Closed-form bounds for a C₂₂H₁₆ hydrocarbon with four hexagons in the Hubbard model

The molecule is C₂₂H₁₆, with the SMILES C=Cc1cc2c3ccccc3c3ccccc3c2cc1C=C. Its 22 carbons, numbered in that order, have one π orbital each, and the 25 bonds are 1–2–…–22, 3–20, 5–18, 6–11 and 12–17. The Hamiltonian is H = −t Σ hᵢⱼ + U Σ nᵢ↑nᵢ↓, where hᵢⱼ = Σσ (c†ᵢσ cⱼσ + h.c.) hops along a bond. Here t = 1 and U = 8, so energies are in units of t.

We bracket E₀, the lowest energy of this finite lattice model with 22 π electrons, from the bond graph and its spectrum. Working figures are rounded, while bounds come from interval arithmetic.

Bounds are rounded outwards (lower ones down, upper ones up), and working figures to the nearest. Gaps and percentages come from the printed bounds, and a percentage after “at least” is rounded down.

The graph is bipartite, with the 11 atoms 1, 3, 5, 7, 9, 11, 13, 15, 17, 19 and 21 on one sublattice and 11 on the other, so by Lieb's theorem the ground state has spin 0. Its adjacency matrix A has no zero eigenvalues, and the eigenvalues are ±x, where y = x² solves y¹¹ − 25y¹⁰ + 264y⁹ − … − 81 = 0. So x = 2.554, 2.166, 1.971, 1.618, 1.445, 1.311, 1.178, 0.874, 0.824, 0.618 and 0.514. Dropping the repulsion gives E₀ ≥ −2Σx ≥ −30.146.

At half filling the repulsion equals 4Σ(nᵢ − 1)². Shared equally among each atom's bonds, it leaves 25 dimers, whose lowest states are singlets at w/2 − √(w²/4 + 4), with w the mean of 8/degree over the two ends.

degrees | bonds | w | energy ≥
1 and 2 | 2 | 6 | −0.6056
2 and 2 | 6 | 4 | −0.8285
2 and 3 | 10 | 10/3 | −0.9368
3 and 3 | 7 | 8/3 | −1.0704

These add up to −23.0430. Give each atom all of its repulsion and half of each hop. Its d neighbours act as one orbital with hopping √d/2, so that star's lowest energy is 2 − √(4 + d). With two of degree 1, 12 of degree 2 and eight of degree 3, E₀ ≥ −2×0.2361 − 12×0.4495 − 8×0.6458 = −11.0326.

Langer and Mattis's bound splits H − 44 by spin, into two copies of Tσ + 2Σsᵢ(nᵢσ − ½), where Tσ is one spin's hopping and sᵢ = 2nᵢ,−σ − 1 = ±1 is conserved. With s the diagonal matrix of those signs, each is at least −½tr√(A² + 4 − 2(As + sA)). Changing sign on one sublattice reverses only the last term, so by concavity it can be dropped:
E₀ ≥ 44 − tr√(A² + 4) ≈ 44 − 2(3.244 + 2.948 + 2.808 + 2.573 + 2.467 + 2.391 + 2.321 + 2.183 + 2.163 + 2.093 + 2.065) = −10.512, and the certified bound is E₀ ≥ −10.513.

For upper bounds, let the two spins fill the negative levels of −A with opposite staggered potentials ±Δ. At Δ = 3.7, with ω = √(x² + Δ²), each eigenvalue ±x contributes −x²/ω to the hopping energy and Δ/ω to the total staggered moment.

x | eigenvalues | ω | x²/ω | Δ/ω
2.554 | 2 | 4.496 | 1.451 | 0.823
2.166 | 2 | 4.287 | 1.094 | 0.863
1.971 | 2 | 4.192 | 0.927 | 0.883
1.618 | 2 | 4.038 | 0.648 | 0.916
1.445 | 2 | 3.972 | 0.526 | 0.932
1.311 | 2 | 3.925 | 0.438 | 0.943
1.178 | 2 | 3.883 | 0.357 | 0.953
0.874 | 2 | 3.802 | 0.201 | 0.973
0.824 | 2 | 3.791 | 0.179 | 0.976
0.618 | 2 | 3.751 | 0.102 | 0.986
0.514 | 2 | 3.736 | 0.071 | 0.990

The hopping energy is −11.988, and the moment per atom is m = 0.9307. Each atom's double occupancy is (1 − mᵢ²)/4, and uneven moments only lower the total, so this spin-density wave's repulsion is at most 44(1 − m²) ≈ 5.887, and E₀ ≤ −6.100. A self-consistent unrestricted determinant reaches −6.114, with |n↑ − n↓| = 0.97 (1, 22), 0.94 (2, 4, 7, 8, 9, 10, 13, 14, 15, 16, 19, 21) and 0.91 (3, 5, 6, 11, 12, 17, 18, 20) on the atoms in brackets.

A product of singlets puts the six-electron ground state on the hexagons {3, 4, 5, 18, 19, 20}, {6, 7, 8, 9, 10, 11} and {12, 13, 14, 15, 16, 17} (at most −2.0481 each) and the two-electron one on 1–2 and 21–22 (4 − √20 = −0.4721 each). The other five bonds average to zero, so E₀ ≤ −7.088.

With the product of singlets, −10.513 ≤ E₀ ≤ −7.088, a gap of 48% of that state's binding energy from separate atoms. A matrix-product state of bond dimension 200 reaches −7.954, so at least 25% of that gap is on the upper side. Redoing the closed-form constructions at other U, with Δ retuned (to 0, the free determinant, for U ≤ 2), gives:

U | E₀ ≥ | ≤ spin-density wave | ≤ product of singlets | gap to the best of these
0.5 | −27.554 | −27.395 | −25.356 | 0.58%
1 | −25.268 | −24.645 | −22.926 | 2.5%
2 | −21.494 | −19.145 | −18.700 | 12%
4 | −16.232 | −11.459 | −12.662 | 28%
16 | −5.920 | −3.105 | −3.673 | 61%